Es³⁰⁺ with a weaker or stronger exclusion principle

The einsteinium ion Es³⁰⁺ has 69 electrons and a fixed nucleus, with H = Σᵢ(−½∇ᵢ² − 99/rᵢ) + W (continuum, nonrelativistic, atomic units), where W sums 1/rᵢⱼ over 2346 pairs. Suppose that the electrons were fermions with g spin states: g = 2 is the real case, and g = 69 has the same lowest energy as bosons. Bound the lowest energy E(g) for g = 1, 2, 3, 4, 8 and 69.

Bounds on energies and on their ratios are rounded outwards (lower ones down, upper ones up). Gaps and percentages come from the printed numbers.

Without W, shell n holds gn² particles at −4900.5/n²:

g | shell populations | Σ 1/(2n²) | E(g) ≥
1 | 1, 4, 9, 16, 25, 14 | 97/36 | −26409
2 | 2, 8, 18, 32, 9 | 209/50 | −40969
3 | 3, 12, 27, 27 | 171/32 | −52375
4 | 4, 16, 36, 13 | 205/32 | −62788
8 | 8, 32, 29 | 173/18 | −94199
69 | 69 | 69/2 | −338135

Smearing the 69 electrons to Gaussians of width s lowers their repulsion, and their difference from a screening charge (charges q shaped like exp(−r²/a²)) has a positive Coulomb energy. Dropping that square gives Onsager's inequality W ≥ Σᵢu(rᵢ) − D, with u(r) = maxₛ[Σq erf(r/√(a² + s²))/r − 1/(√(2π)s)] and D = ΣΣqq′/√(π(a² + a′²)). That leaves independent electrons, whose lowest levels we add up. This holds for every g, with g(2l + 1) places in each level of −½∇² − 99/r + u.

For g = 1, (q, a) = (2.9, 0.03), (11.1, 0.099), (27.3, 0.28), (27.5, 0.64) gives D ≤ 5846.31 and, per electron, the lower bounds 1s −4554.21, 2s −927.03, 2p³ −916.43, 3s −306.47, 3p³ −299.94, 3d⁵ −287.06, 4s −121.57, 4p³ −117.76, 4d⁵ −110.31, 4f⁷ −99.64, 5s −55.47, 5p³ −53.33, 5d⁵ −49.17, 5f⁷ −43.25, 5g⁹ −35.79, 6s −29.85, 6p³ −28.71, 6d⁵ −26.53, 6f⁵ −23.51, so E(1) ≥ −14048.35 − 5846.31 ≥ −19895. Hartree–Fock for 1s 2s 2p³ 3s 3p³ 3d⁵ 4s 4p³ 4d⁵ 4f⁷ 5s 5p³ 5d⁵ 5f⁷ 5g⁹ 6s 6p³ 6d⁵ 6f⁵ gives E(1) ≤ −19690.

For g = 2, (q, a) = (3.2, 0.02), (12.5, 0.068), (31.2, 0.2), (21.9, 0.43) gives D ≤ 9307.16 (the unrounded sum of self-energies near 204, 917, 1942, 445 and cross terms near 637, 560, 184, 2083, 710, 1626) and, per electron, the lower bounds 1s² −4366.63, 2s² −801.71, 2p⁶ −780.68, 3s² −233.05, 3p⁶ −222.22, 3d¹⁰ −201.44, 4s² −84.82, 4p⁶ −79.55, 4d¹⁰ −69.54, 4f¹⁴ −55.59, 5s² −40.45, 5p⁶ −38.08, 5d −33.72, so E(2) ≥ −21298.28 − 9307.16 ≥ −30606. Hartree–Fock for [Xe] 4f¹⁴ 5d gives E(2) ≤ −30167.

For g = 3, (q, a) = (2.3, 0.013), (8.7, 0.04), (24.5, 0.11), (33.2, 0.3) gives D ≤ 11961.91 and, per electron, the lower bounds 1s³ −4217.48, 2s³ −718.10, 2p⁹ −687.64, 3s³ −195.89, 3p⁹ −182.13, 3d¹⁵ −156.29, 4s³ −71.84, 4p⁹ −66.16, 4d¹⁵ −55.88, so E(3) ≥ −27215.85 − 11961.91 ≥ −39178. Hartree–Fock for 1s³ 2s³ 2p⁹ 3s³ 3p⁹ 3d¹⁵ 4s³ 4p⁹ 4d¹⁵ gives E(3) ≤ −38545.

For g = 4, (q, a) = (2.9, 0.012), (12.4, 0.041), (35.7, 0.13), (17.7, 0.32) gives D ≤ 14599.39 and, per electron, the lower bounds 1s⁴ −4092.93, 2s⁴ −651.09, 2p¹² −613.22, 3s⁴ −166.65, 3p¹² −151.08, 3d²⁰ −122.30, 4s⁴ −64.03, 4p⁹ −58.29, so E(4) ≥ −32041.01 − 14599.39 ≥ −46641. Hartree–Fock for 1s⁴ 2s⁴ 2p¹² 3s⁴ 3p¹² 3d²⁰ 4s⁴ 4p⁹ gives E(4) ≤ −45817.

For g = 8, (q, a) = (2.8, 0.0084), (5.2, 0.018), (26.6, 0.051), (33.8, 0.17) gives D ≤ 22029.92 and, per electron, the lower bounds 1s⁸ −3731.63, 2s⁸ −506.62, 2p²⁴ −446.49, 3s⁸ −127.37, 3p²¹ −109.71, so E(8) ≥ −47944.63 − 22029.92 ≥ −69975. Hartree–Fock for 1s⁸ 2s⁸ 2p²⁴ 3s⁸ 3p²¹ gives E(8) ≤ −68543.

For g = 69, (q, a) = (2.7, 0.0047), (18.9, 0.01), (32.1, 0.018), (15.3, 0.032) gives D ≤ 110607.14 (the unrounded sum of self-energies near 619, 14251, 22837, 2918 and cross terms near 5211, 5257, 1441, 33246, 9733, 15094) and, per electron, the lower bounds 1s⁶⁹ −1564.14, so E(69) ≥ −107925.66 − 110607.14 ≥ −218533. Hartree–Fock for 1s⁶⁹ gives E(69) ≤ −210850. By hand, 69 copies of exp(−ζr) with ζ = 99 − 5 × 68/16 = 77.75 give −69ζ²/2 ≤ −208554.

Each gap, split by evaluating the steps in the determinant, against its exchange and self-interaction energy X (uncertified):

g | gap | gap/upper bound's size | smearing loss | dropped square | the rest | X | gap/X
1 | 205 | 1.0% | 76 | 128 | 1 | 358 | 0.57
2 | 439 | 1.5% | 192 | 244 | 3 | 453 | 0.97
3 | 633 | 1.6% | 283 | 347 | 3 | 515 | 1.2
4 | 824 | 1.8% | 368 | 451 | 5 | 572 | 1.4
8 | 1432 | 2.1% | 628 | 793 | 11 | 712 | 2.0
69 | 7683 | 3.6% | 2975 | 4656 | 52 | 1605 | 4.8

Thomas–Fermi theory would make E proportional to g^(2/3), which ratios of the bounds can test.

g | (g/2)^(2/3) | E(g)/E(2), certified | that scaling is
1 | 0.630 | 0.643 to 0.660 | too small
3 | 1.310 | 1.259 to 1.299 | too large
4 | 1.587 | 1.496 to 1.547 | too large
8 | 2.520 | 2.239 to 2.320 | too large
69 | 10.598 | 6.889 to 7.245 | too large

So the exclusion principle costs Es³⁰⁺ between 180244 and 188366 hartree.